Local energies for the five-state quantum Potts model on an open chain of four sites

The bonds ⟨ij⟩ are 1–2, 2–3, 3–4. Each site has one of five colours. A bond with equal colours has energy J, and each change of one site's colour has amplitude −h. Enclose the lowest eigenvalue E₀ for
  (a) J = −1 on 2–3 and −4 elsewhere; h = 1 on sites 1, 4 and 3 elsewhere
  (b) J = 2 on 2–3 and −2 elsewhere; h = 1 on sites 1, 4 and 3 elsewhere

Bounds are rounded outwards (lower ones down, upper ones up). Percentages come from the rounded numbers as printed.

(a) No off-diagonal element is positive, so by Perron–Frobenius some ground state is nonnegative and has every symmetry. Up to the site permutation (1 4)(2 3), and renaming the colours, the amplitudes (with their weights) are ψ₁ on AAAA (5), ψ₂ on AAAB (40), ψ₃ on AABA (40), ψ₄ on AABB (20), ψ₅ on AABC (120), ψ₆ on ABAB (20), ψ₇ on ABAC (120), ψ₈ on ABBA (20), ψ₉ on ABBC (60), ψ₁₀ on ABCA (60), ψ₁₁ on ABCD (120). The weight w counts the configurations that share an amplitude. H is symmetric for the squared norm Σ wψ², and ⟨H⟩ = Σ wψ(Hψ)/Σ wψ². On the amplitudes, H acts as
  (Hψ)₁ = −9ψ₁ − 8ψ₂ − 24ψ₃
  (Hψ)₂ = −ψ₁ − 8ψ₂ − 3ψ₄ − 9ψ₅ − 3ψ₆ − 9ψ₇ − ψ₈ − 3ψ₉
  (Hψ)₃ = −3ψ₁ − 13ψ₃ − ψ₄ − 3ψ₅ − ψ₆ − 3ψ₇ − 3ψ₈ − 9ψ₁₀
  (Hψ)₄ = −6ψ₂ − 2ψ₃ − 8ψ₄ − 24ψ₅
  (Hψ)₅ = −3ψ₂ − ψ₃ − 4ψ₄ − 12ψ₅ − 4ψ₇ − 3ψ₉ − ψ₁₀ − 8ψ₁₁
  (Hψ)₆ = −6ψ₂ − 2ψ₃ − 24ψ₇
  (Hψ)₇ = −3ψ₂ − ψ₃ − 4ψ₅ − 4ψ₆ − 8ψ₇ − 3ψ₉ − ψ₁₀ − 8ψ₁₁
  (Hψ)₈ = −2ψ₂ − 6ψ₃ − ψ₈ − 6ψ₉ − 18ψ₁₀
  (Hψ)₉ = −2ψ₂ − 6ψ₅ − 6ψ₇ − 2ψ₈ − 5ψ₉ − 12ψ₁₁
  (Hψ)₁₀ = −6ψ₃ − 2ψ₅ − 2ψ₇ − 6ψ₈ − 12ψ₁₀ − 4ψ₁₁
  (Hψ)₁₁ = −8ψ₅ − 8ψ₇ − 6ψ₉ − 2ψ₁₀ − 8ψ₁₁
The row sums are −41, −37, −36, −40, −36, −32, −32, −33, −33, −32, −32, so E₀ ≥ −41 (Gershgorin).

For any positive ψ, the lowest level is a weighted average of the entry-by-entry ratios Hψ/ψ, as the overlap of ψ with that nonnegative ground state shows. So the least ratio is a lower bound (Barta), while ⟨H⟩ is an upper bound. ψ = (5, 4, 4, 5, 4, 3, 3, 3, 3, 3, 3) gives Hψ = (−173, −136, −132, −168, −132, −104, −104, −107, −107, −104, −104), with ratios of about −34.6, −34, −33, −33.6, −33, −34.67, −34.67, −35.67, −35.67, −34.67, −34.67. The least gives E₀ ≥ −107/3 ≥ −35.6667, and ⟨H⟩ = (−4325 − 21760 − 21120 − 16800 − 63360 − 6240 − 37440 − 6420 − 19260 − 18720 − 37440)/(125 + 640 + 640 + 500 + 1920 + 180 + 1080 + 180 + 540 + 540 + 1080) ≤ −34.0585.

ψ = (20, 16, 15, 19, 15, 12, 12, 13, 13, 12, 12) gives Hψ = (−668, −536, −514, −638, −514, −414, −414, −429, −429, −414, −414), with ratios of about −33.4, −33.5, −34.27, −33.58, −34.27, −34.5, −34.5, −33, −33, −34.5, −34.5. The least gives E₀ ≥ −69/2 = −34.5, and ⟨H⟩ = (−66800 − 343040 − 308400 − 242440 − 925200 − 99360 − 596160 − 111540 − 334620 − 298080 − 596160)/(2000 + 10240 + 9000 + 7220 + 27000 + 2880 + 17280 + 3380 + 10140 + 8640 + 17280) ≤ −34.0848.

Hence −34.5 ≤ E₀ ≤ −34.0848, a gap of 1.7% of the trial energy's depth below the best unsymmetrized configuration (at −9). Numerically (uncertified) E₀ ≈ −34.0941, so the lower bound has 98% of the slack.

(b) Now
  (Hψ)₁ = −2ψ₁ − 8ψ₂ − 24ψ₃
  (Hψ)₂ = −ψ₁ − 3ψ₂ − 3ψ₄ − 9ψ₅ − 3ψ₆ − 9ψ₇ − ψ₈ − 3ψ₉
  (Hψ)₃ = −3ψ₁ − 11ψ₃ − ψ₄ − 3ψ₅ − ψ₆ − 3ψ₇ − 3ψ₈ − 9ψ₁₀
  (Hψ)₄ = −6ψ₂ − 2ψ₃ − 4ψ₄ − 24ψ₅
  (Hψ)₅ = −3ψ₂ − ψ₃ − 4ψ₄ − 10ψ₅ − 4ψ₇ − 3ψ₉ − ψ₁₀ − 8ψ₁₁
  (Hψ)₆ = −6ψ₂ − 2ψ₃ − 24ψ₇
  (Hψ)₇ = −3ψ₂ − ψ₃ − 4ψ₅ − 4ψ₆ − 8ψ₇ − 3ψ₉ − ψ₁₀ − 8ψ₁₁
  (Hψ)₈ = −2ψ₂ − 6ψ₃ + 2ψ₈ − 6ψ₉ − 18ψ₁₀
  (Hψ)₉ = −2ψ₂ − 6ψ₅ − 6ψ₇ − 2ψ₈ − 2ψ₉ − 12ψ₁₁
  (Hψ)₁₀ = −6ψ₃ − 2ψ₅ − 2ψ₇ − 6ψ₈ − 12ψ₁₀ − 4ψ₁₁
  (Hψ)₁₁ = −8ψ₅ − 8ψ₇ − 6ψ₉ − 2ψ₁₀ − 8ψ₁₁
The row sums are −34, −32, −34, −36, −34, −32, −32, −30, −30, −32, −32, so E₀ ≥ −36.

ψ = (5, 5, 5, 6, 5, 4, 4, 4, 4, 4, 4) gives Hψ = (−170, −147, −155, −184, −158, −136, −136, −128, −128, −136, −136), with ratios of about −34, −29.4, −31, −30.67, −31.6, −34, −34, −32, −32, −34, −34. The least gives E₀ ≥ −34, and ⟨H⟩ = (−4250 − 29400 − 31000 − 22080 − 94800 − 10880 − 65280 − 10240 − 30720 − 32640 − 65280)/(125 + 1000 + 1000 + 720 + 3000 + 320 + 1920 + 320 + 960 + 960 + 1920) ≤ −32.3862.

ψ = (19, 17, 18, 20, 18, 16, 16, 15, 15, 16, 16) gives Hψ = (−606, −544, −582, −650, −582, −522, −522, −490, −490, −522, −522), with ratios of about −31.89, −32, −32.33, −32.5, −32.33, −32.625, −32.625, −32.67, −32.67, −32.625, −32.625. The least gives E₀ ≥ −98/3 ≥ −32.6667, and ⟨H⟩ = (−57570 − 369920 − 419040 − 260000 − 1257120 − 167040 − 1002240 − 147000 − 441000 − 501120 − 1002240)/(1805 + 11560 + 12960 + 8000 + 38880 + 5120 + 30720 + 4500 + 13500 + 15360 + 30720) ≤ −32.4868.

Hence −32.6667 ≤ E₀ ≤ −32.4868, a gap of 0.63% of the trial energy's depth below the best unsymmetrized configuration (at −4). Numerically E₀ ≈ −32.4885, so the lower bound has over 99% of the slack.